6 to 56 fermions held together by a Yukawa potential in two dimensions

N identical fermions move in the two-dimensional continuum at zero total momentum, with H = Σpᵢ²/2m + Σv(rᵢⱼ) over all pairs and v(r) = −exp(−0.05r)/r. Units are ħ = m = 1. They have four spin states. Bound the bottom E of the spectrum when these hold 2 + 2 + 1 + 1, 3 + 3 + 3 + 2, 9 + 9 + 9 + 9 or 14 + 14 + 14 + 14 particles.

Bounds are rounded outwards (lower ones down, upper ones up), with each boson energy in the summary rounded up. Gaps come from the printed numbers.

Pairs. At zero total momentum H is the sum over pairs of ap² + v with a = 2/N (Hall–Post), so an even pair is above that operator's lowest even level, and an odd pair above its lowest odd one (0 if there is none). Even pairs outnumber odd ones by at most Σ(column − row) over the Young diagram whose columns are the spin populations.
Stars. H is also half the sum, over each choice of a central particle, of the others moving independently around it in ap² + v with a = 1/(N − 1) (Lévy-Leblond). They must fill its levels by Pauli's rule. Let Fₙ be the sum of the lowest n states; labels such as 1p count the levels within a partial wave. A spin state with n particles then contributes [(N − n)Fₙ + nFₙ₋₁]/2.
Upper bounds come from determinants of oscillator orbitals, the lowest being exp(−r²/2s), filled in the order x, y, xx, xy, …. With Q quanta, their internal kinetic energy is (Q + (N − 1))/2s, and their potential energy is a sum of Talmi integrals Iₖ, the means of v in the densities r²ᵏ exp(−r²/2s). As v is concave in r², any tangent α + λr² lies above it, and that solvable problem bounds E from the same side (envelope theory).

N = 2 + 2 + 1 + 1. At a = 1/3 the even and odd levels are at least −2.951 and −0.286. The diagram gives 5, so at least 5 of the 15 pairs are odd, and E ≥ 10 × (−2.951) + 5 × (−0.286) ≥ −30.94. At a = 1/5 the lowest states are at or above −4.951 (1s) and −0.508 (2s), so E ≥ 4 F₂ + 7 F₁ = 4 × (−5.459) + 7 × (−4.951) ≥ −56.50. The determinant has Q = 2 and ⟨H⟩ = 3.5/s + (39/4)I₀ + (9/2)I₁ + (3/4)I₂. At s = 0.207, I₀, I₁, … ≈ −2.705, −1.328, −0.9843, so ⟨H⟩ ≈ 16.91 − 33.09 and E ≤ −16.18. The tangent at r = 1.31 has α ≈ −1.096 and λ ≈ 0.2220, so E ≤ 15α + 7√(12λ) ≤ −5.01.

N = 3 + 3 + 3 + 2. At a = 2/11 the even and odd levels are at least −5.451 and −0.563. The diagram gives 5, so at least 25 of the 55 pairs are odd, and E ≥ 30 × (−5.451) + 25 × (−0.563) ≥ −177.7. At a = 1/10 the lowest states are at or above −9.951 (1s) and −1.062 (2s, 1p ×2), so E ≥ 12 F₃ + 9 F₂ + F₁ = 12 × (−12.075) + 9 × (−11.013) + 1 × (−9.951) ≥ −254.0. The determinant has Q = 7 and ⟨H⟩ = 8.5/s + (51/2)I₀ + (41/2)I₁ + 9I₂. At s = 0.12, I₀, I₁, … ≈ −3.5685, −1.7598, −1.3078, so ⟨H⟩ ≈ 70.8 − 138.8 and E ≤ −68.0. The tangent at r = 1.05 has α ≈ −1.379 and λ ≈ 0.4313, so E ≤ 55α + 17√(22λ) ≤ −23.4.

N = 9 + 9 + 9 + 9. At a = 1/18 the even and odd levels are at least −17.96 and −1.96. The diagram gives −90, so at least 360 of the 630 pairs are odd, and E ≥ 270 × (−17.96) + 360 × (−1.96) ≥ −5555. At a = 1/35 the lowest states are at or above −34.96 (1s), −3.84 (2s, 1p ×2) and −1.36 (3s, 2p ×2, 1d ×2), so E ≥ 54 F₉ + 18 F₈ = 54 × (−53.28) + 18 × (−51.92) ≥ −3812. The determinant has Q = 68 and ⟨H⟩ = 51.5/s + ⟨V⟩. At s = 0.0593, ⟨H⟩ ≈ 868.5 − 1706.0 and E ≤ −837. The tangent at r = 0.963 has α ≈ −1.508 and λ ≈ 0.5592, so E ≤ 630α + 103√(72λ) ≤ −296.

N = 14 + 14 + 14 + 14. At a = 1/28 the even and odd levels are at least −27.96 and −3.07. The diagram gives −280, so at least 910 of the 1540 pairs are odd, and E ≥ 630 × (−27.96) + 910 × (−3.07) ≥ −20409. At a = 1/55 the lowest states are at or above −54.96 (1s), −6.07 (2s, 1p ×2), −2.16 (3s, 2p ×2, 1d ×2) and −1.08 (4s, 3p ×2, 2d ×2), so E ≥ 84 F₁₄ + 28 F₁₃ = 84 × (−89.37) + 28 × (−88.29) ≥ −9980. The determinant has Q = 144 and ⟨H⟩ = 99.5/s + ⟨V⟩. At s = 0.0455, ⟨H⟩ ≈ 2187 − 4299 and E ≤ −2112. The tangent at r = 0.937 has α ≈ −1.5514 and λ ≈ 0.60714, so E ≤ 1540α + 199√(112λ) ≤ −748.

Summary. The first bound puts every pair in the even level. The gap is between the best lower bound and the upper one, relative to the size of the lower bound.
N | no Pauli rule | parity | stars | upper bound | gap
2 + 2 + 1 + 1 | −44.27 | −30.94 | −56.50 | −16.18 | 48% (parity)
3 + 3 + 3 + 2 | −299.9 | −177.7 | −254.0 | −68.0 | 62% (parity)
9 + 9 + 9 + 9 | −11315 | −5555 | −3812 | −837 | 78% (stars)
14 + 14 + 14 + 14 | −43059 | −20409 | −9980 | −2112 | 79% (stars)
Subtracting the energy of a Gaussian state of as many bosons proves that antisymmetry costs at least −30.94 + 34.59 = 3.65 for N = 6, −177.7 + 234.8 = 57.1 for N = 11, −3812 + 8874 = 5062 for N = 36 and −9980 + 33789 = 23809 for N = 56.